A one-dimensional mixture of two Bose gases and one Fermi gas with contact repulsion

Spinless particles fill an infinite line, with ħ = 1, total density 1 and pair potentials λc δ(x − x′). We bound the ground-state energy per particle, E, at λ = 0.02, 0.1, 1 and 2.

Species | Density | Mass | c with A | c with B | c with C
A (boson) | 0.2 | 1 | 4 | 3 | 1
B (boson) | 0.5 | 1 | 3 | 4 | 3
C (fermion) | 0.3 | 1 | 1 | 3 | –

Bounds on E and e(γ) are rounded outwards (lower ones down, upper ones up). Gaps come from the printed numbers.

A Lieb–Liniger gas of density n, inverse mass μ and coupling g has the energy density μn³e(γ)/2, with γ = g/(μn). Here e rises from γ at weak coupling to π²/3, and is enclosed from its integral equation, at the unrounded γ. The lowest state of any symmetry is bosonic, so this is a lower bound for any set of species that share μ and g. Split H into such pieces, where the μ's of those that hold a species add to at most its 1/mass, and the g's of those that hold a pair to at most its λc. The pieces' energies add to a lower bound. Like fermions never meet, so their coupling counts as ∞.

λ | Piece | n | μ | g | γ | e(γ) ≥ | Energy
0.02 | ABC | 1 | 0.03 | 0.02 | 0.667 | 0.4640 | 0.00696
0.02 | AB | 0.7 | 0.87 | 0.04 | 0.0657 | 0.05881 | 0.00877
0.02 | BC | 0.8 | 0.023 | 0.02 | 1.09 | 0.6809 | 0.00401
0.02 | A | 0.2 | 0.1 | 0.02 | 1.00 | 0.6391 | 0.00026
0.02 | C | 0.3 | 0.947 | ∞ | ∞ | 3.289 | 0.04205
So E ≥ 0.0620. Unused coupling: BC 0.02.
0.1 | ABC | 1 | 0.13 | 0.1 | 0.769 | 0.5206 | 0.03384
0.1 | AB | 0.7 | 0.76 | 0.2 | 0.376 | 0.2871 | 0.03742
0.1 | BC | 0.8 | 0.107 | 0.1 | 1.17 | 0.7188 | 0.01969
0.1 | A | 0.2 | 0.11 | 0.1 | 4.55 | 1.689 | 0.00074
0.1 | C | 0.3 | 0.763 | ∞ | ∞ | 3.289 | 0.03388
So E ≥ 0.1255. Unused coupling: BC 0.1.
1 | ABC | 1 | 0.35 | 1 | 2.86 | 1.313 | 0.2298
1 | AB | 0.7 | 0.19 | 1 | 7.52 | 2.098 | 0.0684
1 | BC | 0.8 | 0.458 | 2 | 5.46 | 1.841 | 0.2159
1 | A | 0.2 | 0.46 | 2 | 21.7 | 2.763 | 0.0051
1 | C | 0.3 | 0.192 | ∞ | ∞ | 3.289 | 0.0085
So E ≥ 0.527. Unused coupling: AB 1.
2 | ABC | 1 | 0.43 | 2 | 4.65 | 1.709 | 0.3674
2 | AB | 0.7 | 0.12 | 2 | 23.8 | 2.803 | 0.0577
2 | BC | 0.8 | 0.444 | 4 | 11.3 | 2.392 | 0.2719
2 | A | 0.2 | 0.45 | 4 | 44.4 | 3.013 | 0.0054
2 | C | 0.3 | 0.126 | ∞ | ∞ | 3.289 | 0.0056
So E ≥ 0.708. Unused coupling: AB 2.

From above, a group of species shares one Lieb–Liniger wavefunction, with μ averaged over its particles and g over its pairs. Groups that overlap are independent, and add the mean field λc n n′ for each two of their species. Separate domains divide the line; n is then the density inside one, and its energy is weighted by its share.

λ | Group | Domain (share) | n | μ | g | γ | e(γ) ≤ | Energy
0.02 | AB | 1 (1) | 0.7 | 1 | 88/1225 | 0.103 | 0.08936 | 0.01533
0.02 | C | 1 (1) | 0.3 | 1 | ∞ | ∞ | 3.290 | 0.04442
Mean field adds 0.01020, so E ≤ 0.0700.
0.1 | AB | 1 (1) | 0.7 | 1 | 88/245 | 0.513 | 0.3741 | 0.06416
0.1 | C | 1 (1) | 0.3 | 1 | ∞ | ∞ | 3.290 | 0.04442
Mean field adds 0.05100, so E ≤ 0.1596.
1 | A | 1 (0.49) | 20/49 | 1 | 4 | 9.80 | 2.297 | 0.0383
1 | C | 1 (0.49) | 30/49 | 1 | ∞ | ∞ | 3.290 | 0.1850
1 | B | 2 (0.51) | 50/51 | 1 | 4 | 4.08 | 1.601 | 0.3847
Mean field adds 0.1224, so E ≤ 0.731.
2 | A | 1 (0.47) | 20/47 | 1 | 8 | 18.8 | 2.694 | 0.0488
2 | C | 1 (0.47) | 30/47 | 1 | ∞ | ∞ | 3.290 | 0.2011
2 | B | 2 (0.53) | 50/53 | 1 | 8 | 8.48 | 2.191 | 0.4875
Mean field adds 0.2553, so E ≤ 0.993.

Method | λ = 0.02 | λ = 0.1 | λ = 1 | λ = 2
E ≥, pieces of one species (0.03 s per λ) | 0.0540 | 0.0821 | 0.189 | 0.219
E ≥, pieces of up to two species (0.05 s) | 0.0608 | 0.1162 | 0.458 | 0.593
E ≥, pieces of up to three species (0.06 s) | 0.0620 | 0.1255 | 0.527 | 0.708
E ≤, all independent | 0.0703 | 0.1632 | 1.000 | 1.840
E ≤, one group | 1.6450 | 1.6450 | 1.645 | 1.645
E ≤, all apart | 0.1506 | 0.3204 | 0.971 | 1.211
E ≤, best grouping | 0.0700 | 0.1596 | 0.731 | 0.993
best gap/upper bound | 11% | 21% | 28% | 29%